Weighted cluster bounds for the Kondo–Hubbard model on a chain with triangles and three sites per cell at n = 1

Spin-½ electrons move on an infinite one-dimensional lattice with sites A, B and C in each cell. Each site i also has a localized spin ½, labelled i′. Each cell's bonds, with the far end's cell offset in brackets, are of five types:
  α: A–B
  β: A–C
  γ: B–C
  δ: C–B(1)
  ζ: C–C(1)
Coordination numbers are 2 for A, 3 for B, and 5 for C.

  H = −Σ_bonds t T_ij + Σ_sites [U d_i + J_K S_i·S_i′],

with T_ij = Σ_σ (c†_iσ c_jσ + h.c.), n_i = n_i↑ + n_i↓, d_i = n_i↑ n_i↓ and S_i the spin at i. Here t = 1, U = 1 and J_K = 2. There is n = 1 electron per site, and e is the ground-state energy per site. How well do clusters of 2 to 5 sites, and stars, bound e from below?

Bounds are rounded outwards (lower ones down, upper ones up), and levels are rounded down unless marked “about”. Unless stated otherwise, gaps and percentages come from the printed numbers.

Single bonds. Sharing each site's terms equally among its bonds writes H − μ Σ n_i, with μ = 0.5, as a sum of two-site operators h.
  α, 1 per cell (1 = A, 2 = B): h = −T_12 + S_1·S_1′ + 0.5 d_1 + (2/3) S_2·S_2′ + (1/3) d_2 − 0.25 n_1 − (1/6) n_2. With N = 0 to 4 electrons the lowest levels are 0, −1.7096, −2.4666, −1.7096 and 0.
  β, 1 per cell (1 = A, 2 = C): h = −T_12 + S_1·S_1′ + 0.5 d_1 + 0.4 S_2·S_2′ + 0.2 d_2 − 0.25 n_1 − 0.1 n_2. The levels are 0, −1.6585, −2.3422, −1.6585 and 0.
  γ, 1 per cell (1 = B, 2 = C): h = −T_12 + (2/3) S_1·S_1′ + (1/3) d_1 + 0.4 S_2·S_2′ + 0.2 d_2 − (1/6) n_1 − 0.1 n_2. The levels are 0, −1.4472, −2.2194, −1.4472 and 0.
  δ, 1 per cell (1 = C, 2 = B): h = −T_12 + 0.4 S_1·S_1′ + 0.2 d_1 + (2/3) S_2·S_2′ + (1/3) d_2 − 0.1 n_1 − (1/6) n_2. The levels are 0, −1.4472, −2.2194, −1.4472 and 0.
  ζ, 1 per cell (1 = C, 2 = C): h = −T_12 + 0.4(S_1·S_1′ + S_2·S_2′) + 0.2(d_1 + d_2) − 0.1(n_1 + n_2). The levels are 0, −0.2 − 0.2√31 ≥ −1.3136, −2.1437, −0.2 − 0.2√31 ≥ −1.3136 and 0.
A cell has ⟨Σ n_i⟩ = 3, so e ≥ [−2.4666 − 2.3422 − 2.2194 − 2.2194 − 2.1437 + 0.5 × 3]/3 = −3.2971.

Stars. Give each site its own terms, with μ = 0.5, and half of each of its bonds. Its neighbours then enter through a single orbital 2, with hopping ½√(Σt²).
  A: Σt² = 2 × 1², so h = −√0.5 T_12 + 2 S_1·S_1′ + d_1 − 0.5 n_1, with lowest levels 0, −1 − 0.5√6 ≥ −2.2248, −0.5 − 0.5√13 ≥ −2.3028, −1 − 0.5√6 ≥ −2.2248 and 0 for N = 0 to 4.
  B: Σt² = 3 × 1², so h = −√0.75 T_12 + 2 S_1·S_1′ + d_1 − 0.5 n_1, with lowest levels 0, −1 − 0.5√7 ≥ −2.3229, −2.4778, −1 − 0.5√7 ≥ −2.3229 and 0 for N = 0 to 4.
  C: Σt² = 5 × 1², so h = −√1.25 T_12 + 2 S_1·S_1′ + d_1 − 0.5 n_1, with lowest levels 0, −2.5, −2.8304, −2.5 and 0 for N = 0 to 4.
So e ≥ [−2.3028 − 2.4778 − 2.8304 + 0.5 × 3]/3 = −2.0370.

Upper bounds come from trial states. Uncorrelated sites, filled at random so as to minimize just the on-site terms, have energy −1.5. A Fermi sea among frozen local spins (hardly any net spin) gives e ≤ −1.3727. Matrix-product states of bond dimension 16, 40 and 100 give e ≤ −1.9148, −1.9260 and −1.9272. A gap is the distance from a lower bound to −1.9272, relative to the energy −1.5 + 1.9272 = 0.4272 gained over the uncorrelated sites.

Anderson's clusters. Averaging a ground state over the lattice's symmetries keeps its energy and gives equivalent terms equal means. So if a cluster operator h has the same total coefficient, for each type of term, as one cell of H − μ Σ n_i, then 3e − 3μ = ⟨h⟩, which is at least the lowest level λ of h over all sectors of particle number and Sᶻ. Each bound has its own best μ, and a cluster's means refer to a mixture of the lowest states of h with the right density. Several clusters (I, II, …) may share h, and then their λ add. In equal sharing, each of them counts once for every symmetric copy that it has per cell. The table gives the lower bound on e when each total is shared equally, and when the shares are optimized. Sites are named by position, so B1 is site B of cell 1.
row | sites | shape | bonds | largest sector | equal weights | optimized | gap | seconds
(a) | A0 B0 C0; C0 B1 C1 | triangle; triangle | 1α 1β 1γ; 1γ 1δ 1ζ | 56 | −2.3334 | −2.2687 | 80% | 0.2
(b) | C0 A1 B1 C1 | two triangles | 1α 1β 1γ 1δ 1ζ | 346 | −2.0897 | −2.0861 | 37% | 0.3
(c) | A0 C0 A1 B1 C1 | two triangles, one dangling site | 1α 2β 1γ 1δ 1ζ | 2252 | −2.1024 | −2.0720 | 34% | 3
(d) | C0 A1 B1 C1 B2 | two triangles, one dangling site | 1α 1β 1γ 2δ 1ζ | 2252 | −2.1438 | −2.0527 | 29% | 3
With equal weights (c) and (d) each lose to some smaller cluster. Optimized, (b) with 4 sites beats every equal-weight row. No row reaches the star bound.

Number the sites as listed, from 1. Row (a) has bonds α 12, β 13, γ 23 in I and γ 23, δ 12, ζ 13 in II. Its optimized weights, at μ = 0.52, round to
  h on I = −T_12 − T_13 − 0.47 T_23 + 2 S_1·S_1′ + 0.9 S_2·S_2′ + d_1 + 0.57 d_2 + 0.02 d_3 − 0.52 n_1 − 0.32 n_2 − 0.12 n_3.
  h on II = −0.53 T_23 − T_12 − T_13 + 1.1 S_2·S_2′ + 2 S_1·S_1′ + 0.43 d_2 + 0.57 d_1 + 0.41 d_3 − 0.2 n_2 − 0.18 n_1 − 0.22 n_3.
With 0, 1, 2, … electrons the lowest levels are about 0.00, −2.93, −4.268, −4.277, −4.08, −2.98, −0.33 on I; 0.00, −2.73, −4.093, −4.089, −3.69, −2.39, 0.21 on II. The proved minima give e ≥ [−4.2771 − 4.0931 + 0.52 × 3]/3 ≥ −2.2701. A separate certificate, not shown, has less rounded coefficients, and its own minima over all particle numbers give −2.2687.

Row (b) has bonds α 23, β 24, γ 34, δ 13, ζ 14. In its certificate, at μ = 0.07, h is the sum over rows of the coefficient times the average of the operators.
operators | equal share | mean at equal shares (uncertified) | optimized coefficient, rounded
S_i·S_i′ on C, total 2:
  S_1·S_1′ | 1/2 | −0.48 | 0.74
  S_4·S_4′ | 1/2 | −0.43 | 1.26
d_i on C, total 1:
  d_1 | 1/2 | 0.13 | 0.16
  d_4 | 1/2 | 0.14 | 0.84
n_i on C, total −0.07:
  n_1 | 1/2 | 1.00 | 0.12
  n_4 | 1/2 | 0.97 | −0.19
The terms that leave no choice add −T_23 − T_24 − T_34 − T_13 − T_14 + 2 S_2·S_2′ + d_2 + 2 S_3·S_3′ + d_3 − 0.07 n_2 − 0.07 n_3.
The levels are about 0.00, −3.44, −5.56, −6.469, −6.468, −5.54, −3.65, −0.85, 2.58. The proved minimum gives e ≥ [−6.4695 + 0.07 × 3]/3 = −2.0865. A separate certificate with less rounded coefficients gives −2.0861. Equal weights let ⟨S_4·S_4′⟩ exceed ⟨S_1·S_1′⟩ by 0.05, and the optimum brings both to about −0.45.

Reweighting (b) gains 0.0036, or 2.2% of its gap at equal weights. By the unrounded bounds of separate runs, reweighting only S_i·S_i′ gives 94% of that gain, only n_i gives 6% and only d_i gives 2%. Reweighting all but S_i·S_i′ gives 86%, all but n_i gives 95% and all but d_i gives 94%.

The gap 0.1589 of (b) splits among the terms of H by the difference of their uncertified means:
term | coefficient per site | mean in the bound | in the best trial state | part of the gap
T_ij on α bonds | −1/3 | 0.472 | 0.523 | −0.017
T_ij on β bonds | −1/3 | 0.563 | 0.499 | 0.021
T_ij on γ bonds | −1/3 | 0.490 | 0.498 | −0.003
T_ij on δ bonds | −1/3 | 0.664 | 0.499 | 0.055
T_ij on ζ bonds | −1/3 | 1.036 | 0.479 | 0.186
S_i·S_i′ on A | 2/3 | −0.647 | −0.649 | −0.001
d_i on A | 1/3 | 0.056 | 0.059 | 0.001
S_i·S_i′ on B | 2/3 | −0.569 | −0.601 | −0.021
d_i on B | 1/3 | 0.104 | 0.082 | −0.007
S_i·S_i′ on C | 2/3 | −0.448 | −0.520 | −0.048
d_i on C | 1/3 | 0.135 | 0.113 | −0.007

Result: −2.0370 ≤ e ≤ −1.9272, a gap of 26%. The lower bound comes from the stars, as worked above.